Eight impenetrable particles of unequal masses

Point particles of masses 3, 3, 2, 3, 2, 2, 2 and 6 keep that order in a hard box of length 1. H = −Σ(1/mᵢ)∂ᵢ², and ψ vanishes at every contact, so this is a billiard in an 8-simplex. Bound its ground energy E, in units of π².

Bounds are rounded outwards (lower ones down, upper ones up). Percentages come from the printed bounds.

Equal masses m are free fermions with E = 204/m, and adding mass lowers E, so 34 ≤ E ≤ 102.

Let s₀, …, s₈ be the gaps. Their product φ is positive, and its local energy Hφ/φ, whose minimum is a lower bound (Barta), is 2/(3s₀s₁) + 2/(3s₁s₂) + 1/(s₂s₃) + 2/(3s₃s₄) + 1/(s₄s₅) + 1/(s₅s₆) + 1/(s₆s₇) + 1/(3s₇s₈). Apply AM–GM with the weights (8, 5, 8, 5, 7, 7, 7, 6)/53. The resulting monomial is least at s = (8, 13, 13, 13, 12, 14, 14, 13, 6)/106, so π²E ≥ 8×53³/(6⁶·8⁸·12¹²·13⁵²·14⁴⁹·15¹⁰·16⁸·24⁸·36⁶)^(1/53), or E ≥ 47.00.

Dropping the kinetic energy of every (k + 1)-th particle turns it into a wall that may stand anywhere. A block between walls costs e/length², and by Hölder the blocks together cost at least (Σ∛e)³. Unequal blocks are triangles and tetrahedra, certified by finite elements. Their e and all cube roots are rounded down.

k | frozen particles | blocks' masses and e | cost
1 | 1, 3, 5, 7 | (3) 1/3; (3) 1/3; (2) 1/2; (6) 1/6 | (0.693 + 0.693 + 0.793 + 0.550)³ ≥ 20.32
1 | 2, 4, 6, 8 | (3) 1/3; (2) 1/2; (2) 1/2; (2) 1/2 | (0.693 + 0.793 + 0.793 + 0.793)³ ≥ 28.99
2 | 1, 4, 7 | (3, 2) 2.062; (2, 2) 5/2; (6) 1/6 | (1.272 + 1.357 + 0.550)³ ≥ 32.12
2 | 2, 5, 8 | (3) 1/3; (2, 3) 2.062; (2, 2) 5/2 | (0.693 + 1.272 + 1.357)³ ≥ 36.66
2 | 3, 6 | (3, 3) 5/3; (3, 2) 2.062; (2, 6) 1.555 | (1.185 + 1.272 + 1.158)³ ≥ 47.24
3 | 1, 5 | (3, 2, 3) 5.325; (2, 2, 6) 5.063 | (1.746 + 1.717)³ ≥ 41.52
3 | 2, 6 | (3) 1/3; (2, 3, 2) 6.265; (2, 6) 1.555 | (0.693 + 1.843 + 1.158)³ ≥ 50.40
3 | 3, 7 | (3, 3) 5/3; (3, 2, 2) 6.125; (6) 1/6 | (1.185 + 1.829 + 0.550)³ ≥ 45.27
3 | 4, 8 | (3, 3, 2) 5.427; (2, 2, 2) 7 | (1.757 + 1.912)³ ≥ 49.39

Each particle moves in k of its k + 1 rows, so E ≥ 20.32 + 28.99 ≥ 49.31, E ≥ (32.12 + 36.66 + 47.24)/2 ≥ 58.01 and E ≥ (41.52 + 50.40 + 45.27 + 49.39)/3 ≥ 62.19. From above, try Πsᵃ, with a power a for each gap.

gap | adjacent Σ1/m | a | Σ(1/m)/(2a − 1) | mean s
s₀ | 1/3 | 5/4 | 2/9 | 3.5/35.5 = 0.099
s₁ | 1/3 + 1/3 = 2/3 | 3/2 | 1/3 | 4/35.5 = 0.113
s₂ | 1/3 + 1/2 = 5/6 | 3/2 | 5/12 | 4/35.5 = 0.113
s₃ | 1/2 + 1/3 = 5/6 | 3/2 | 5/12 | 4/35.5 = 0.113
s₄ | 1/3 + 1/2 = 5/6 | 3/2 | 5/12 | 4/35.5 = 0.113
s₅ | 1/2 + 1/2 = 1 | 7/4 | 2/5 | 4.5/35.5 = 0.127
s₆ | 1/2 + 1/2 = 1 | 7/4 | 2/5 | 4.5/35.5 = 0.127
s₇ | 1/2 + 1/6 = 2/3 | 3/2 | 1/3 | 4/35.5 = 0.113
s₈ | 1/6 | 1 | 1/6 | 3/35.5 = 0.085

With Σ(2a + 1) = 35.5 and the fourth column's sum, Dirichlet's integral gives π²E ≤ 34.5×33.5×(559/180)/4. A polynomial factor improves on it:

degree | terms | E ≤ | excess over 62.19 | time
0 | 1 | 90.92 | 46% | 6 ms
1 | 9 | 89.33 | 44% | 7 ms
2 | 45 | 83.85 | 35% | 10 ms
3 | 165 | 81.82 | 32% | 50 ms

So 62.19 ≤ E ≤ 81.82, where the lower bound is that of k = 3. The last trial state has the mean gaps (0.088, 0.111, 0.120, 0.120, 0.120, 0.129, 0.128, 0.111, 0.073).